⁹³Zr in the d5/2–s1/2–d3/2–g7/2 shell model with a surface delta force, spin 5/2

⁹³Zr is modelled as three neutrons outside an inert ⁹⁰Zr core, in the finite basis of the orbits 1d5/2, 2s1/2, 1d3/2 and 0g7/2 at ε = 0, 1.2, 2 and 2.2 MeV. They interact only through the surface delta force −4πA δ(Ω₁₂), with all radial integrals set to 1 and A = 0.2 MeV. Bound E, the lowest of the 28 levels with spin I = 5/2.

Bounds are rounded outwards (lower ones down, upper ones up). Gaps come from the printed numbers, and each set of other percentages is rounded to sum to 100%, counting any unlisted rest.

Some diagonal elements of the interaction V, in MeV:
d5/2–d5/2, J = 0, 2, 4: −0.60, −0.14, −0.06
d5/2–s1/2, J = 2, 3: −0.24, 0
d5/2–d3/2, J = 1…4: 0, −0.07, 0, −0.23
s1/2–s1/2, J = 0: −0.20
s1/2–d3/2, J = 1, 2: 0, −0.16
d3/2–d3/2, J = 0, 2: −0.40, −0.08
Between J = 0 pairs in d5/2, s1/2, d3/2, g7/2, V ≈ [−0.60, −0.35, −0.49, −0.69; −0.35, −0.20, −0.28, −0.40; −0.49, −0.28, −0.40, −0.57; −0.69, −0.40, −0.57, −0.80].

Average over all determinants of (d5/2)³. Pair counts times means of the unrounded V are 3·(−0.120) for d5/2–d5/2. With Σε = 0, this centroid, taken without regard to spin, is −0.36.

H is the sum over 3 pairs of V + (ε₁ + ε₂)/2, whose lowest eigenvalues are at least −1.106 (J = 0), −0.411 (J = 2), −0.112 (J = 4) and 0.300 (J = 2). So E ≥ 3·(−1.106) ≥ −3.32. By Sasaki's bound one pair state holds at most (3 − 1)/2 = one pair, so filling the multiplets gives E ≥ 1·(−1.106) + 2·(−0.411) ≥ −1.93.

Minimizing ⟨H⟩ over two-body density matrices that obey necessary conditions gives a lower bound. Coupled to good angular momentum, the matrix has 94 entries, with ⟨I²⟩ = 35/4 (which fixes the spin only on average). D, Q and G require ⟨O†O⟩ ≥ 0 for O = aa, a†a† and a†a, and T1 and T2 require ⟨O†O + OO†⟩ ≥ 0 for a†a†a† and a†a†a, in blocks labelled by the rank of O. Where a row's optimum clearly violates a block not yet imposed, one is named.
conditions | blocks, largest size | E ≥ | gap | violated eigenvalue | time
D | 7, 8 | −1.60 | 39% | G(1): −0.22 | 20 ms
DQ | 14, 8 | −1.60 | 39% | G(1): −0.22 | 30 ms
DG | 15, 13 | −1.07 | 13% | T2(1/2): −0.10 | 50 ms
DQG | 22, 13 | −1.07 | 13% | T2(1/2): −0.10 | 80 ms
+T1 | 31, 28 | −1.02 | 10% | T2(3/2): −0.012 | 0.2 s
+T2 | 41, 89 | −0.93 | 5.5% | – | 2 s
From above, diagonalization (108 states, 20 ms) gives −0.82. So −0.93 ≤ E ≤ −0.82 MeV, with the lower bound from the +T2 row, whose own certificate isn't printed. Gaps to that upper bound are shares of 2.00 MeV, the depth of V's lowest eigenvalue.

In the trial state, the DQG certificate's squares make up its gap of 0.25 MeV (G 87%, D 13%). Of its 8 G blocks, these matter most. Listed, from unrounded values, are the lowest eigenvalue at the DQ optimum, the MeV lost if the block is dropped, its squares' value in the trial state, and the main transitions in its leading square.
block | eigenvalue | loss | value | transitions
(3) | −0.19 | 0.16 | 0.16 | 35% g7/2→s1/2, 16% s1/2→g7/2, 14% d3/2→d3/2
(1) | −0.22 | 0.082 | 0.03 | 64% g7/2→d5/2, 14% d3/2→s1/2, 7% s1/2→d3/2
(2) | −0.12 | 0.016 | 0.01 | 35% g7/2→d5/2, 19% g7/2→d3/2, 16% d3/2→g7/2

The orbits' occupations (uncertified), and the number of pairs in the fullest J = 0 state:
optimum | d5/2 | s1/2 | d3/2 | g7/2 | pairs
DQ | 2.02 | 0.18 | 0.16 | 0.64 | 2.11
DQG | 2.77 | 0.06 | 0.06 | 0.11 | 0.99
+T1 | 2.67 | 0.10 | 0.08 | 0.15 | 0.92
+T2 | 2.75 | 0.09 | 0.07 | 0.10 | 0.81
diagonalization | 2.87 | 0.04 | 0.04 | 0.06 | 0.67

The lowest level of each of these spins, with the same H, has these two lower bounds and upper bound:
I | DQG | +T2 | E ≤
1/2 | −1.25 | −1.18 | 0.14
3/2 | −1.19 | −1.10 | −0.54
5/2 | −1.07 | −0.93 | −0.82
7/2 | −0.87 | −0.69 | 0.56
9/2 | −0.59 | −0.34 | −0.30
11/2 | −0.10 | 0.22 | 1.42
13/2 | 0.74 | 0.91 | 1.79
These figures can't order I = 1/2 or 3/2 against I = 5/2. Above the I = 5/2 level, I = 9/2 lies at 0.48 to 0.63, I = 7/2 lies at 0.13 to 1.49 and I = 11/2 lies at 1.04 to 2.35 MeV, and I = 13/2 lies above it too.